Quenched free energy of a disordered hard-core gas on a ladder

No two neighbouring sites of an infinite two-leg ladder may both be occupied. A step adds a rung, with weight u for a particle on the first leg, v for one on the second, or w if it is empty. Steps are independently of type A with u = 2, B with u = 6 or C with u = 1, with probabilities 1/2, 1/4 and 1/4, and v = 1 and w = 2 throughout. Bound γ = lim ⟨ln Z⟩/N = −βf per step.

Bounds are rounded outwards (lower ones down, upper ones up), and the gaps between them come from the printed numbers.

The state is the last rung, 00, 10 or 01. From the old state (row) to the new (column), the transfer matrices are A = [2 2 1; 2 0 1; 2 2 0], B = [2 6 1; 2 0 1; 2 6 0] and C = [2 1 1; 2 0 1; 2 1 0].

By Jensen, averaging Z itself bounds γ from above: (1/2)A + (1/4)B + (1/4)C = [8 11 4; 8 0 4; 8 11 0]/4 has the characteristic polynomial 4λ³ − 8λ² − 41λ − 22 and top eigenvalue 4.5304, so γ ≤ 1.5109. Multiplying each type's matrix by some c > 0 only adds ⟨ln c⟩ to γ, but can improve this annealed bound (Morita). Annealing shifts the types' frequencies to 0.461, 0.334 and 0.205, and c = (6, 4, 7) counters that. It gives [46 55 23; 46 0 23; 46 55 0]/4, with eigenvalue 25.0545, and subtracting (1/2) ln 6 + (1/4) ln 4 + (1/4) ln 7 leaves γ ≤ 1.4922. Such weights on runs of 2 and 3 steps give 1.491522 and 1.491456. From below, ln Z is convex in the entries' logarithms, so each entry may be replaced by its geometric mean: [2 2.2134 1; 2 0 1; 2 2.2134 0] has eigenvalue 4.2676, and γ ≥ 1.4510.

End the product of matrices with the column e = (4, 3, 4), which doesn't change γ. A step M after the k steps W multiplies Z by a weighted mean of the ratios of WMe's components to We's, whatever came earlier. So the mean logarithms of the least and greatest ratio bound γ.
k = 0: Ae = (18, 12, 14): 7/2 to 9/2; Be = (30, 12, 26): 4 to 15/2; Ce = (15, 12, 11): 11/4 to 4. So (1/2) ln(7/2) + (1/4) ln 4 + (1/4) ln(11/4) ≤ γ ≤ (1/2) ln(9/2) + (1/4) ln(15/2) + (1/4) ln 4, or 1.225 ≤ γ ≤ 1.603.
k = 1: AAe = (74, 50, 60): 37/9 to 30/7; ABe = (110, 86, 84): 6 to 43/6; ACe = (65, 41, 54): 41/12 to 27/7; BAe = (122, 50, 108): 61/15 to 25/6; BBe = (158, 86, 132): 66/13 to 43/6; BCe = (113, 41, 102): 41/12 to 51/13; CAe = (62, 50, 48): 62/15 to 48/11; CBe = (98, 86, 72): 98/15 to 43/6; CCe = (53, 41, 42): 41/12 to 42/11. So 1.456 ≤ γ ≤ 1.557.
k = 2: AAAe = (308, 208, 248): 62/15 to 154/37; AABe = (476, 304, 392): 152/25 to 98/15; AACe = (266, 184, 212): 53/15 to 92/25; ABAe = (452, 352, 344): 176/43 to 226/55; ABBe = (620, 448, 488): 224/43 to 122/21; ABCe = (410, 328, 308): 11/3 to 164/43; ACAe = (272, 172, 224): 112/27 to 172/41; ACBe = (440, 268, 368): 268/41 to 184/27; ACCe = (230, 148, 188): 94/27 to 148/41; BAAe = (508, 208, 448): 112/27 to 254/61; BABe = (820, 304, 736): 152/25 to 184/27; BACe = (430, 184, 376): 94/27 to 92/25; BBAe = (652, 352, 544): 176/43 to 326/79; BBBe = (964, 448, 832): 224/43 to 208/33; BBCe = (574, 328, 472): 118/33 to 164/43; BCAe = (472, 172, 424): 212/51 to 172/41; BCBe = (784, 268, 712): 268/41 to 356/51; BCCe = (394, 148, 352): 176/51 to 148/41; CAAe = (258, 208, 198): 33/8 to 129/31; CABe = (390, 304, 306): 152/25 to 51/8; CACe = (225, 184, 171): 57/16 to 92/25; CBAe = (402, 352, 294): 49/12 to 201/49; CBBe = (534, 448, 402): 224/43 to 67/12; CBCe = (369, 328, 267): 89/24 to 164/43; CCAe = (222, 172, 174): 29/7 to 172/41; CCBe = (354, 268, 282): 268/41 to 47/7; CCCe = (189, 148, 147): 7/2 to 148/41. So 1.471 ≤ γ ≤ 1.506.

Gaps are relative to the plain annealed bound's excess over the last row's midpoint, 0.0195.
k | sequences | γ ≥ | γ ≤ | gap | time
2 | 27 | 1.471 | 1.506 | 179% | <0.01 s
3 | 81 | 1.486 | 1.499 | 67% | <0.01 s
4 | 243 | 1.4890 | 1.4936 | 24% | 0.01 s
5 | 729 | 1.4906 | 1.4924 | 9.2% | <0.01 s
6 | 2,187 | 1.49113 | 1.49173 | 3.1% | 0.02 s
7 | 6,561 | 1.49134 | 1.49157 | 1.2% | 0.04 s
8 | 19,683 | 1.491402 | 1.491484 | 0.42% | 0.1 s
10 | 177,147 | 1.491439 | 1.491451 | 0.062% | 1 s

The periodic chain ABCA = [212 184 78; 168 152 60; 160 136 60] grows at 1.5089 per step, above γ. Long pure stretches, with eigenvalues 4.1563, 5.8029 and (3 + √17)/2, give 1.4695, below γ.